Do 6dπ and 6gγ cross in LiH³⁺?

An electron in ℝ³ has H = −½Δ − 3/r_A − 1/r_B in atomic units, with A and B fixed R apart. In ξ = (r_A+r_B)/R and η = (r_B−r_A)/R, the level 6dπ has axial angular momentum m = 1, 3 nodes in ξ and one node in η, and 6gγ has m = 4, one node in ξ and no node in η (the names are those of the united atom). Are their energies E(R) ever equal?

Bounds are rounded outwards (lower ones down, upper ones up). The column "apart by at least" and the percentage come from the printed bounds.

6dπ starts from charge 4's 6d as −2/9 − 0.002116R². 5pπ and 6dπ never cross, so at large R they end at −9/50 (n = 5 on A) and −1/8 (n = 6 on A), 6dπ with parabolic numbers n₁ = 3, n₂ = 1. There it is about −1/8 − 1/R + 6/R².
6gγ starts from charge 4's 6g as −2/9 + 0.0008979R². At large R, 6gγ becomes A's n = 6 parabolic state with n₁ = 1, n₂ = 0, at −1/8. There it is about −1/8 − 1/R + 3/R².
These series put 6dπ lower at small R and 6gγ lower at large R.

With E = −2p²/R², 2r_Ar_B(H−E) is the sum of X = −∂(ξ²−1)∂ + m²/(ξ²−1) + p²(ξ²−1) − 4Rξ on ξ > 1 and Y = −∂(1−η²)∂ + m²/(1−η²) + p²(1−η²) − 2Rη on |η| < 1. 6dπ pairs X's fourth eigenvalue α with Y's second β, and 6gγ the second with the lowest. As α + β grows with p and vanishes at the level, a level is above a trial energy exactly when its α + β > 0 there. On Laguerre and Legendre series, X and Y are diagonal plus a sum of squares. Dropping the squares beyond a cut gives exact floors under α and β, and zeroing the coefficients beyond it gives ceilings.
At R = 3 and p = 0.986, 6dπ has α ≤ −6.88 and β ≤ 6.81, so α + β ≤ −0.07; 6gγ has α ≥ −20.47 and β ≥ 20.55, so α + β ≥ 0.08. So 6dπ < −2(0.986/3)² < 6gγ.
At R = 4 and p = 1.299, 6dπ has α ≥ −7.20 and β ≥ 7.26, so α + β ≥ 0.06; 6gγ has α ≤ −21.01 and β ≤ 20.94, so α + β ≤ −0.07. So 6gγ < −2(1.299/4)² < 6dπ.
Hence they cross between 3 and 4. At 4, cuts at N Laguerre and L Legendre terms give:
N | L | 6gγ | 6dπ | apart by at least | time
5 | 3 | [−0.213, −0.211] | [−0.269, −0.206] | overlap | 6 ms
6 | 5 | [−0.212, −0.211] | [−0.230, −0.210] | overlap | 6 ms
7 | 5 | [−0.21144, −0.21143] | [−0.21064, −0.21038] | 0.00079 | 6 ms
7 | 7 | [−0.21144, −0.21143] | [−0.21040, −0.21039] | 0.00103 | 7 ms

Bisecting [3, 4], with cuts that enclose each level to 1/30 of their difference before rounding:
R | 6dπ | 6gγ | lower | N, L (each the larger of the two levels')
3.5 | [−0.21362, −0.21361] | [−0.21351, −0.21350] | 6dπ | 8, 7
3.8 | [−0.21169, −0.21167] | [−0.21229, −0.21226] | 6gγ | 8, 6
3.6 | [−0.21298, −0.21297] | [−0.21310, −0.21309] | 6gγ | 8, 7
3.55 | [−0.2132942, −0.2132940] | [−0.2132990, −0.2132988] | 6gγ | 8, 7
3.52 | [−0.213488, −0.213487] | [−0.213421, −0.213420] | 6dπ | 8, 7
3.54 | [−0.213359, −0.213358] | [−0.213340, −0.213339] | 6dπ | 8, 7
A crossing lies in [3.54, 3.55], a range of 0.28%. The product RE falls as R grows, by the virial theorem, so the energy there is between 3.55×(−0.2133)/3.54 ≥ −0.2140 and 3.54×(−0.21335)/3.55 ≤ −0.2127, using long cuts for 6dπ's floor at 3.55 and its ceiling at 3.54.

There, uncertified, 6dπ has kinetic energy 0.1904, ⟨ξ⟩ = 3.37 and ⟨η⟩ = 0.02 in its eigenfunctions of X and Y, and 6gγ has 0.1989, 4.43 and 0.13, so the slopes differ by 0.0085/3.54 ≈ 0.0024.

Since RE falls, on a stretch [x, y] the difference 6dπ − 6gγ is at least (y × 6dπ's floor at y − x × 6gγ's ceiling at x)/y:
on [7.79, 8], (7.79×0.1956 − 8×0.1894)/8 ≥ 0.00106;
on [7.59, 7.79], (7.59×0.1964 − 7.79×0.1902)/7.79 ≥ 0.00115;
on [7.4, 7.59], (7.4×0.1971 − 7.59×0.1911)/7.59 ≥ 0.00106;
on [7.22, 7.4], (7.22×0.1979 − 7.4×0.1919)/7.4 ≥ 0.00118;
on [7.05, 7.22], (7.05×0.1985 − 7.22×0.1927)/7.22 ≥ 0.00112;
on [6.88, 7.05], (6.88×0.1992 − 7.05×0.1935)/7.05 ≥ 0.000896;
on [6.72, 6.88], (6.72×0.1999 − 6.88×0.1943)/6.88 ≥ 0.000951;
on [4, 4.005], (4×0.2114 − 4.005×0.2104)/4.005 ≥ 0.000736.
With 45 more such stretches, not shown, that excludes a crossing from 4 to 8.